Casimir bounds for a Heisenberg magnet on a graph of eight sites and twelve bonds

Site i has spin sᵢ and spin vector Sᵢ (ħ = 1). Enclose the lowest eigenvalue E₀ of
  (a) H = 3S₁·S₂ + 2S₁·S₃ + 2S₂·S₃ + 3S₂·S₄ + 2S₃·S₄ + 2S₃·S₅ + 2S₃·S₆ − S₄·S₆ + 2S₅·S₆ − S₅·S₇ + 3S₆·S₇ + 3S₇·S₈, with spin 1/2 on sites 1, 2, 3 and 6; 1 on sites 4, 5, 7 and 8
  (b) H = 2S₁·S₂ + S₁·S₃ + S₂·S₃ + 2S₂·S₄ + 2S₃·S₄ + S₃·S₅ + S₃·S₆ + 2S₄·S₆ + S₅·S₆ + S₅·S₇ + S₆·S₇ + S₇·S₈, with all spins 1/2

Bounds are rounded outwards (lower ones down, upper ones up). Percentages come from the rounded numbers as printed.

(a) Giving each term its own lowest eigenvalue, E₀ ≥ −105/4. Larger blocks can do better, and the addition of angular momenta solves some of them.

If the spins of two groups of sites add up to p ≥ q, the scalar product of their spin vectors is at least −q(p + 1). Allowing stars (a site with some of its neighbours), write H as the sum of the left sides in
  −S₄·S₆ ≥ −1/2
  −S₅·S₇ ≥ −1
  2S₅·S₆ ≥ −2·(1/2)·2 = −2
  3S₂·(S₁ + S₄) ≥ −3·(1/2)·(5/2) = −15/4
  2S₃·(S₁ + S₂ + S₄ + S₅ + S₆) ≥ −2·(1/2)·(9/2) = −9/2
  3S₇·(S₆ + S₈) ≥ −3·1·(5/2) = −15/2
So E₀ ≥ −77/4 = −19.25.

Over all pairs of a group with total spin S, Σ Sᵢ·Sⱼ = [S(S+1) − Σ sᵢ(sᵢ+1)]/2. Allowing fully connected groups, write H as the sum of the left sides in
  −S₄·S₆ ≥ −1/2
  −S₅·S₇ ≥ −1
  S₇·S₈ ≥ −1·2 = −2
  2S₂·(S₁ + S₄) ≥ −2·(1/2)·(5/2) = −5/2
  S₃·(S₁ + S₄ + S₅ + S₆) ≥ −(1/2)·4 = −2
  S₆·(S₅ + S₇) ≥ −(1/2)·3 = −3/2
  2S₇·(S₆ + S₈) ≥ −2·1·(5/2) = −5
  S₁·S₂ + S₁·S₃ + S₂·S₃ ≥ (3/4 − 3·(3/4))/2 = −3/4
  S₂·S₃ + S₂·S₄ + S₃·S₄ ≥ (0 − 2·(3/4) − 2)/2 = −7/4
  S₃·S₅ + S₃·S₆ + S₅·S₆ ≥ −7/4
The shared terms add up: 1 + 2 = 3 for S₇·S₈, S₆·S₇; 2 + 1 = 3 for S₁·S₂, S₂·S₄; 1 + 1 = 2 for S₁·S₃, S₃·S₄, S₃·S₅, S₃·S₆, S₅·S₆, S₂·S₃. So E₀ ≥ −75/4 = −18.75. Allowing bipartite blocks (two groups with every bond between them) gains nothing.

For an upper bound, take the state with
  S₂ + S₃ (spin 1) and S₁ + S₄ (spin 3/2) coupled to spin 1/2 up, with scalar product −5/2 and ⟨S₁ᶻ⟩ = 5/18, ⟨S₂ᶻ⟩ = ⟨S₃ᶻ⟩ = −1/6, ⟨S₄ᶻ⟩ = 5/9
  S₆ + S₈ (spin 3/2) and S₅ + S₇ (spin 2) coupled to spin 1/2 up, with scalar product −9/2 and ⟨S₅ᶻ⟩ = ⟨S₇ᶻ⟩ = 1/2, ⟨S₆ᶻ⟩ = −1/6, ⟨S₈ᶻ⟩ = −1/3
In a group of sites at its largest spin p, Sᵢ acts as sᵢ/p times the group's spin, and an inner bond gives sᵢsⱼ. The moments follow from a rule: if spins p and q are coupled to total spin S with Sᶻ = S, the first has the mean z component [S(S+1) + p(p+1) − q(q+1)]/(2S + 2). A bond between separate factors of the state gives ⟨Sᵢᶻ⟩⟨Sⱼᶻ⟩. This gives ⟨H⟩ = 3·(−5/12) + 2·(−5/12) + 2·(1/4) + 3·(−5/6) + 2·(−5/6) + 2·(−1/6)·(1/2) + 2·(−1/6)·(−1/6) − (5/9)·(−1/6) + 2·(−3/4) − 1 + 3·(−3/4) + 3·(−3/2) = −811/54 ≤ −15.0185.

Hence −18.75 ≤ E₀ ≤ −15.0185, a gap of 25% of the trial energy's depth below the spectrum's mean (at 0). Numerically (uncertified) E₀ ≈ −15.9385, so the lower bound has 75% of the slack.

(b) Term by term, E₀ ≥ −12.

Allowing stars, write H as the sum of the left sides in
  S₁·S₂ ≥ −(1/2)·(3/2) = −3/4
  (1/2)S₇·S₈ ≥ −(1/2)·(1/2)·(3/2) = −3/8
  (1/2)S₁·(S₂ + S₃) ≥ −(1/2)·(1/2)·2 = −1/2
  (1/2)S₂·(S₁ + S₃ + S₄) ≥ −(1/2)·(1/2)·(5/2) = −5/8
  (1/2)S₃·(S₁ + S₂ + S₄ + S₅ + S₆) ≥ −(1/2)·(1/2)·(7/2) = −7/8
  (3/2)S₄·(S₂ + S₃ + S₆) ≥ −(3/2)·(1/2)·(5/2) = −15/8
  (1/2)S₅·(S₃ + S₆ + S₇) ≥ −5/8
  (1/2)S₆·(S₃ + S₄ + S₅ + S₇) ≥ −(1/2)·(1/2)·3 = −3/4
  (1/2)S₇·(S₅ + S₆ + S₈) ≥ −5/8
Here 1 + 1/2 + 1/2 = 2 for S₁·S₂; 1/2 + 1/2 = 1 for S₇·S₈, S₁·S₃, S₂·S₃, S₃·S₅, S₃·S₆, S₅·S₆, S₅·S₇, S₆·S₇; 1/2 + 3/2 = 2 for S₂·S₄, S₃·S₄; 3/2 + 1/2 = 2 for S₄·S₆. So E₀ ≥ −7.

Allowing fully connected groups, write H as the sum of the left sides in
  S₁·S₂ ≥ −3/4
  2S₄·(S₂ + S₃ + S₆) ≥ −5/2
  S₇·(S₅ + S₆ + S₈) ≥ −(1/2)·(5/2) = −5/4
  S₁·S₂ + S₁·S₃ + S₂·S₃ ≥ −3/4
  S₃·S₅ + S₃·S₆ + S₅·S₆ ≥ −3/4
Here 1 + 1 = 2 for S₁·S₂. So E₀ ≥ −6. Allowing bipartite blocks gains nothing.

For an upper bound, take 3a + 3b + 2c, where a = (1,2)(3,4)(5,6)(7,8), b = (1,2)(3,5)(4,6)(7,8), c = (1,3)(2,4)(5,6)(7,8) are products of singlets (↑↓ − ↓↑)/√2. Between two of them, Sᵢ·Sⱼ is −3/4 or 3/4 times the overlap if their bonds link i to j in an odd or even number of steps, and otherwise 0. So
  ⟨a|H|a⟩ = (3/4)(−2 − 2 − 1 − 1) = −9/2
  ⟨a|b⟩ = 1/2, ⟨a|H|b⟩ = (3/8)(−2 − 2 − 1 + 1 − 2 − 1 − 1) = −3
  ⟨a|c⟩ = 1/2, ⟨a|H|c⟩ = (3/8)(−2 − 1 + 1 − 2 − 2 − 1 − 1) = −3
  ⟨b|H|b⟩ = (3/4)(−2 − 1 − 2 − 1) = −9/2
  ⟨b|c⟩ = 1/4, ⟨b|H|c⟩ = (3/16)(−2 − 1 + 1 − 2 − 2 − 1 + 1 − 2 − 1 − 1) = −15/8
  ⟨c|H|c⟩ = (3/4)(−1 − 2 − 1 − 1) = −15/4
and ⟨H⟩ = [9·(−9/2) + 18·(−3) + 12·(−3) + 9·(−9/2) + 12·(−15/8) + 4·(−15/4)]/[9 + 18·(1/2) + 12·(1/2) + 9 + 12·(1/4) + 4] = −5.2125.

Hence −6 ≤ E₀ ≤ −5.2125, a gap of 15% of the trial energy's depth below the spectrum's mean (at 0). Numerically E₀ ≈ −5.2946, so the lower bound has 90% of the slack.